Proving the ground-state spin of a complete bipartite graph of 2 and 5 sites as a site energy varies

The seven sites have one orbital each, and the 10 bonds are 2–3, 1–3, 1–4, 1–5, 1–6, 1–7, 2–4, 2–5, 2–6 and 2–7. The Hamiltonian is H = −t Σ hᵢⱼ + U Σ nᵢ↑nᵢ↓, where hᵢⱼ = Σσ (c†ᵢσ cⱼσ + h.c.) hops along a bond. Here t = 1 and U = 6, so energies are in units of t.

Let H(λ) be this Hamiltonian with the energy of sites 1 and 2 lowered by λ. E(S) is the finite model's lowest energy with seven electrons and total spin S. Which spin is lowest at each point of 3 ≤ λ ≤ 6?

Lower bounds are rounded down, intervals where the spin is proved are rounded inwards, and those that contain a crossing outwards. Percentages come from the printed intervals.

Values on a grid prove nothing in between, but each E is a minimum of functions linear in λ, and so is concave. It therefore lies above the chord through any two lower bounds, between their points, and below the straight line ⟨H(λ)⟩ of any one trial state, whose slope is that state's occupation of the shifted sites, with a minus sign. The lower bounds below come from verified Cholesky factorizations (the numbers of multiplets are 784 for S = 1/2 and 392 for S = 3/2; 1 s in all), and the lines from the lowest state at each point, rounded upwards.

λ | E(1/2) ≥ | line above E(1/2) | E(3/2) ≥ | line above E(3/2) | other spins ≥
3 | −8.9981 | −2.4087 − 2.1964λ | −9.3710 | −2.7932 − 2.1925λ | −8.8554
4.6 | −12.8065 | 0.7537 − 2.9478λ | −12.9734 | −2.3348 − 2.3127λ | −12.5048
4.855 | −13.5650 | 1.0048 − 3.0009λ | −13.5657 | −2.2389 − 2.333λ | −13.1069
5 | −14.0023 | 1.1475 − 3.0299λ | −13.9049 | −2.1816 − 2.3446λ | −13.4518
6 | −17.1239 | 2.1176 − 3.2068λ | −17.0058 | 2.473 − 3.2464λ | −15.8814

The lines above E(3/2) from λ = 3 and 4.6 meet at λ ≈ 3.81364, at a height of −11.1546. The nearest rival chord, under E(1/2), is at −10.9348 there and clears both ends too, so S = 3/2 on that whole interval. Between λ = 4.6 and 4.855, the chord under E(1/2) minus the line −2.3348 − 2.3127λ above E(3/2) goes from 0.16672 to −0.0020415, which gives S = 3/2 from 4.6 up to 4.851. Between λ = 5 and 4.855, the chord under E(3/2) minus the line 1.1475 − 3.0299λ above E(1/2) goes from 0.0971 to −0.0030355, which gives S = 1/2 from 5 down to 4.860. The points were chosen one at a time, each near the middle of a long stretch that was still open. Using every interval's chords and the lines from its two ends, they decide this much:

point added | proved | share of the range left open
3 and 6 | S = 3/2 on (3, 3.72); S = 1/2 on (5.83, 6) | 70%
5 | S = 3/2 on (3, 4.37); S = 1/2 on (4.88, 6) | 17%
4.6 | S = 3/2 on (3, 4.848); S = 1/2 on (4.862, 6) | 0.47%
4.855 | S = 3/2 on (3, 4.8559); S = 1/2 on (4.8568, 6) | 0.030%

The quartet and the doublet cross somewhere in 4.8559 ≤ λ ≤ 4.8568. At λ = 4.855 their lines' slopes are −2.333 and −3.0009, so raising λ favours the doublet.